An infinite flat honeycomb sheet of As, with a cell of 7.3 bohr and model ions

The sheet has two axes of 7.3 bohr at 120°, and each cell holds As at ±(1/3, 2/3, 0), given as two fractions of those axes and a height z in bohr. The atoms are clamped model ions, with Z = 5, r_c = 0.9 for As. They repel as point charges, and attract an electron by −Z[erf(2r/r_c + 2) + erf(2r/r_c − 2)]/2r. Electrons, N = 10 per cell, move in all of three-dimensional space with kinetic energy p²/2 and repulsion 1/r (atomic units). Bound the ground-state energy per cell, e, in the limit of large periodic supercells. Then do the same for a second geometry (kagome sheet), with N = 15. That sheet has two axes of 9.3 bohr at 120°, and each cell holds As at (1/2, 0, 0), (0, 1/2, 0), (1/2, 1/2, 0), given as two fractions of those axes and a height z in bohr.

Bounds are rounded outwards (lower ones down, upper ones up). Gaps, percentages and bounds on energy differences come from the printed numbers.

From below. Replace the repulsion by erf(r/s)/r with s = 1.6, which is smaller and has a positive Fourier transform. Its energy then lies above its tangent at any reference charge (Onsager). Neutralize each ion by Gaussian clouds ∝ exp(−r²/w²), with the charges 5 (w = 1.9). The electrons become independent, and a cloud of charge q adds q erf(r/√(w² + s²))/r to its ion's potential, which makes it short-ranged:

r | 0.5 | 1 | 2 | 3 | 4
As | 1.2 | −0.96 | −0.64 | −0.15 | −0.028

The constants per cell are −N/(s√π) = −3.526 for the electrons' self-energy, −9.020 for the clouds', and 1.029 from the leftover repulsions Σqq′ erfc(d/√(w² + w′² + s²))/d between sites at distance d. They come from these pairs, at unrounded d:

pair | d | number per cell | energy
As–As | 4.215 | 3 | 1.008
As–As | 7.300 | 6 | 0.020
As–As | 8.429 | 3 | 0.001
others | – | – | 6×10⁻⁶

Neumann walls can only lower the levels, so cut space at a centred slab of thickness 10. Outside it the potential exceeds −0.0089, so nothing there lies below the Fermi level, −0.0813. Each screened ion's potential is negative from the walls on, so adding its mirror images lowers the potential inside and makes it periodic. Those bands are certified with 1205 cosine and plane waves, where a Schur complement for the others costs 0.0034, and on 81 k-points, where concavity in k costs 0.020. With both allowances they sum to at least −3.384, and the occupied ones, with all but the farthest waves' part of that complement, are:

band | parity | near k = 0 | sampled range | electrons | energy
1 | even in z | −0.670 | −0.670 to −0.557 | 2 | −1.239
2 | even in z | −0.267 | −0.557 to −0.267 | 2 | −0.930
3 | even in z | −0.256 | −0.344 to −0.256 | 2 | −0.603
4 | even in z | −0.256 | −0.256 to 0.030 | 1.51 | −0.200
5 | odd in z | −0.226 | −0.226 to −0.112 | 2 | −0.349
6 | odd in z | 0.103 | −0.112 to 0.103 | 0.49 | −0.042
The energies total −3.363. Concavity, the farthest waves and rounding take off another 0.021.

From above. Take Bloch orbitals that vanish on the walls (1096 waves, periodic parts frozen around each of 25 k-points). Confining the electric field to the slab can only raise its energy (Thomson), which bounds the electrostatics by an Ewald sum over mirror images, whose cores only repel. The freezing damps exchange at separation r by no more than a factor 1 − (r/17)², and what lies beyond is negative and dropped.

trial state | kinetic | ions and Hartree ≤ | exchange ≤ | e ≤ | time
unpolarized | 4.438 | −13.741 | −2.734 | −12.03 | 11 s

The lower bound depends on the clouds as follows, each with its own s. The sums list the three constants in the order above, and gaps are relative to the trial state's exchange energy.

clouds | s | constants + bands | e ≥ | gap to −12.03, over 2.734 | time
points (w = 0) | 2.4 | −2.351 − 11.754 + 0.232 − 2.805 | −16.68 | 170% | 1 s
5 (w = 1.9) | 1.6 | −3.526 − 9.020 + 1.029 − 3.384 | −14.91 | 105% | 1 s

At fixed clouds, s trades two losses, measured here in the best trial state: the dropped repulsion erfc(r/s)/r, mirror images included, and the energy of the density's fluctuations about its mean.

s | dropped repulsion | fluctuations | constants + bands | e ≥
0.72 | 0.236 | 5.30 | −7.836 − 10.141 + 0.576 − 0.868 | −18.27
1.1 | 0.566 | 2.81 | −5.129 − 9.716 + 0.721 − 1.583 | −15.71
1.6 | 1.23 | 1.49 | −3.526 − 9.020 + 1.029 − 3.384 | −14.91
2 | 1.93 | 1.00 | −2.821 − 8.422 + 1.383 − 5.333 | −15.20
2.4 | 2.77 | 0.714 | −2.351 − 7.830 + 1.839 − 7.527 | −15.87

The walls can also be moved in. The spreads are the electrons' uncertified rms z.

slab | potential outside ≥ | e ≥ (Neumann) | spread | e ≤ (Dirichlet) | spread
6 | −0.30 | −15.62 | some at the floor | −11.48 | 1.11
8 | −0.058 | −14.96 | 1.38 | −11.93 | 1.28
10 | −0.0089 | −14.91 | 1.37 | −12.03 | 1.39

So −14.91 ≤ e ≤ −12.03, a gap of 0.288 per electron. Per cell it is 105% of the trial exchange energy and 24% of the upper bound's size. Narrowing the slab to 6 costs 0.71 below and 0.55 above, and there the proved floor outside, which is not sharp, limits the Fermi level. At s = 1.6 the two losses make up 42.7% and 51.7% of the gap, and the band sum's allowances 0.8%, which leaves 4.8% for the rest.

The second sheet. With s = 1.6 and the clouds 5 (w = 1.9), the pair terms include 1.145 from 6 As–As at 4.650 and 0.005 from 6 As–As at 8.054. In a slab of 10, the floor outside is −0.014 and the bands fill to −0.0810:

band | parity | near k = 0 | sampled range | electrons | energy
1 | even in z | −0.631 | −0.631 to −0.579 | 2 | −1.204
2 | even in z | −0.390 | −0.549 to −0.390 | 2 | −1.016
3 | even in z | −0.390 | −0.423 to −0.390 | 2 | −0.817
4 | even in z | −0.378 | −0.378 to −0.212 | 2 | −0.542
5 | even in z | −0.209 | −0.209 to −0.112 | 2 | −0.337
6 | even in z | −0.209 | −0.209 to −0.081 | 1.78 | −0.224
7 | odd in z | −0.203 | −0.203 to −0.148 | 2 | −0.343
8 | odd in z | 0.006 | −0.118 to 0.006 | 1.22 | −0.127
The energies total −4.610. Concavity, the farthest waves and rounding take off another 0.033.

trial state | kinetic | ions and Hartree ≤ | exchange ≤ | e ≤ | time
unpolarized | 6.406 | −20.491 | −3.976 | −18.06 | 14 s

clouds | s | constants + bands | e ≥ | gap to −18.06, over 3.976 | time
points (w = 0) | 2.4 | −3.526 − 17.631 + 0.198 − 3.821 | −24.78 | 169% | 2 s
5 (w = 1.9) | 1.6 | −5.289 − 13.531 + 1.151 − 4.643 | −22.32 | 107% | 3 s

s | dropped repulsion | fluctuations | constants + bands | e ≥
0.72 | 0.328 | 8.06 | −11.754 − 15.211 + 0.584 − 1.185 | −27.57
1.1 | 0.791 | 4.30 | −7.693 − 14.574 + 0.760 − 2.108 | −23.62
1.6 | 1.73 | 2.30 | −5.289 − 13.531 + 1.151 − 4.643 | −22.32
2 | 2.73 | 1.55 | −4.231 − 12.633 + 1.615 − 7.423 | −22.68
2.4 | 3.92 | 1.11 | −3.526 − 11.745 + 2.228 − 10.566 | −23.61

slab | potential outside ≥ | e ≥ (Neumann) | spread | e ≤ (Dirichlet) | spread
6 | −0.44 | −24.84 | some at the floor | −17.25 | 1.11
8 | −0.086 | −22.40 | some at the floor | −17.92 | 1.31
10 | −0.014 | −22.32 | 1.37 | −18.06 | 1.39

So −22.32 ≤ e ≤ −18.06, a gap of 0.284 per electron. Per atom (2 in the first cell and 3 in the second), the second energy minus the first lies between −1.43 and 1.44, though the upper bounds alone differ by −0.005.